²³Ne in the d5/2–s1/2–d3/2 shell model with a surface delta force, spin 5/2

²³Ne is modelled as two protons and five neutrons outside an inert ¹⁶O core, in the finite basis of the orbits 0d5/2, 1s1/2 and 0d3/2 at ε = 0, 0.9 and 5.1 MeV. They interact only through the surface delta force −4πA δ(Ω₁₂), with all radial integrals set to 1 and A = 1 MeV for pairs of isospin 0 and 0.7 MeV for isospin 1. Bound E, the lowest of the 1,219 levels with spin I = 5/2.

Bounds are rounded outwards (lower ones down, upper ones up). Gaps come from the printed numbers.

Diagonal elements of the interaction V, in MeV:
d5/2–d5/2, J = 0…5: −2.10, −1.63, −0.48, −0.91, −0.20, −1.43
d5/2–s1/2, J = 2, 3: −0.80, −2.00 (T = 0) and −0.84, 0 (T = 1)
d5/2–d3/2, J = 1…4: −3.60, −1.43, −0.74, −1.43 (T = 0) and 0, −0.24, 0, −0.80 (T = 1)
s1/2–s1/2, J = 0, 1: −0.70, −1.00
s1/2–d3/2, J = 1, 2: −2.00, −1.20 (T = 0) and 0, −0.56 (T = 1)
d3/2–d3/2, J = 0…3: −1.40, −1.20, −0.28, −1.20
Between J = 0 pairs in d5/2, s1/2, d3/2, V ≈ [−2.10, −1.21, −1.71; −1.21, −0.70, −0.99; −1.71, −0.99, −1.40].

Average over all determinants of protons (d5/2)², neutrons (d5/2)⁵. Pair counts times means of the unrounded V, isospin 0 then 1, are (35/6)·(−1.286) + (91/6)·(−0.420) for d5/2–d5/2. With Σε = 0, this centroid, taken without regard to spin, is −13.87.

H is the sum over 21 pairs of V + (ε₁ + ε₂)/6, whose lowest eigenvalues, with their (J, T), are at least −5.419 (1, 0), −3.708 (0, 1), −3.223 (3, 0) and −2.726 (2, 0). So E ≥ 21·(−5.419) ≥ −113.80. By Sasaki's bound one pair state holds at most (7 − 1)/2 = 3 pairs, so filling the multiplets gives E ≥ 9·(−5.419) + 9·(−3.708) + 3·(−3.223) ≥ −91.82.

Minimizing ⟨H⟩ over two-body density matrices that obey necessary conditions gives a lower bound. Coupled to good angular momentum, the matrix has 63 entries, with ⟨I²⟩ = 35/4 (which fixes the spin only on average) and ⟨T²⟩ ≥ 15/4. D, Q and G require ⟨O†O⟩ ≥ 0 for O = aa, a†a† and a†a, and T1 and T2 require ⟨O†O + OO†⟩ ≥ 0 for a†a†a† and a†a†a, in blocks labelled by the rank and isospin of O. Where a row's optimum clearly violates a block not yet imposed, one is named. The last row gives up isospin averaging, to fix exactly Z = 2 valence protons.
conditions | blocks, largest size | E ≥ | gap | violated eigenvalue | time
D | 10, 5 | −54.59 | 398% | G(1, 0): −2.4 | 20 ms
DQ | 20, 5 | −54.59 | 398% | G(1, 0): −2.4 | 40 ms
DG | 22, 8 | −31.27 | 113% | T2(5/2, 1/2): −0.21 | 50 ms
DQG | 32, 8 | −31.27 | 113% | T2(5/2, 1/2): −0.21 | 60 ms
+T1 | 45, 22 | −31.07 | 110% | T2(5/2, 1/2): −0.18 | 0.1 s
+T2 | 60, 66 | −26.37 | 53% | – | 0.9 s
+sharp Z | 64, 130 | −23.69 | 20% | – | 13 s
From above, diagonalization (4,882 states, 0.2 s) gives −22.05. So −23.69 ≤ E ≤ −22.05 MeV, with the lower bound from the +sharp Z row, whose own certificate isn't printed. Gaps to that upper bound are shares of 8.18 MeV, the trial state's gain below the centroid.

In the trial state, the DQG certificate's squares make up its gap of 9.22 MeV (G 76%, D 24%). Of its 12 G blocks, these matter most. Listed, from unrounded values, are the lowest eigenvalue at the DQ optimum, the MeV lost if the block is dropped, its squares' value in the trial state, and the main transitions in its leading square.
block | eigenvalue | loss | value | transitions
(1, 0) | −2.38 | 3.6 | 0.35 | 62% d3/2→d5/2, 20% d3/2→d3/2, 10% s1/2→s1/2
(2, 1) | −0.21 | 2.7 | 2.51 | 27% d3/2→s1/2, 22% s1/2→d5/2, 16% d5/2→d5/2
(3, 0) | −1.11 | 2.3 | 1.81 | 30% d5/2→s1/2, 24% d3/2→d5/2, 23% s1/2→d5/2
(2, 0) | −1.17 | 1.2 | 0.81 | 51% d3/2→d5/2, 24% d3/2→s1/2, 8% d5/2→s1/2
(1, 1) | −0.66 | 0.49 | 1.26 | 51% d3/2→d5/2, 16% d5/2→d5/2, 14% d5/2→d3/2

The orbits' occupations (uncertified), and the number of pairs in the fullest J = 0 isotriplet:
optimum | d5/2 | s1/2 | d3/2 | pairs
DQ | 3.89 | 1.90 | 1.21 | 13.56
DQG | 4.27 | 1.58 | 1.14 | 1.12
+T1 | 4.26 | 1.45 | 1.29 | 0.98
+T2 | 4.85 | 1.52 | 0.63 | 1.51
diagonalization | 5.44 | 1.16 | 0.40 | 1.41

With ⟨H⟩ ≤ −22.05 added, the last rung proves that the lowest state has, on average, 3.83 to 6.38 nucleons in d5/2, 0.32 to 2.54 in s1/2 and 0.05 to 1.40 in d3/2. So d5/2 holds at least 0.62 fewer than the 7 of simple filling.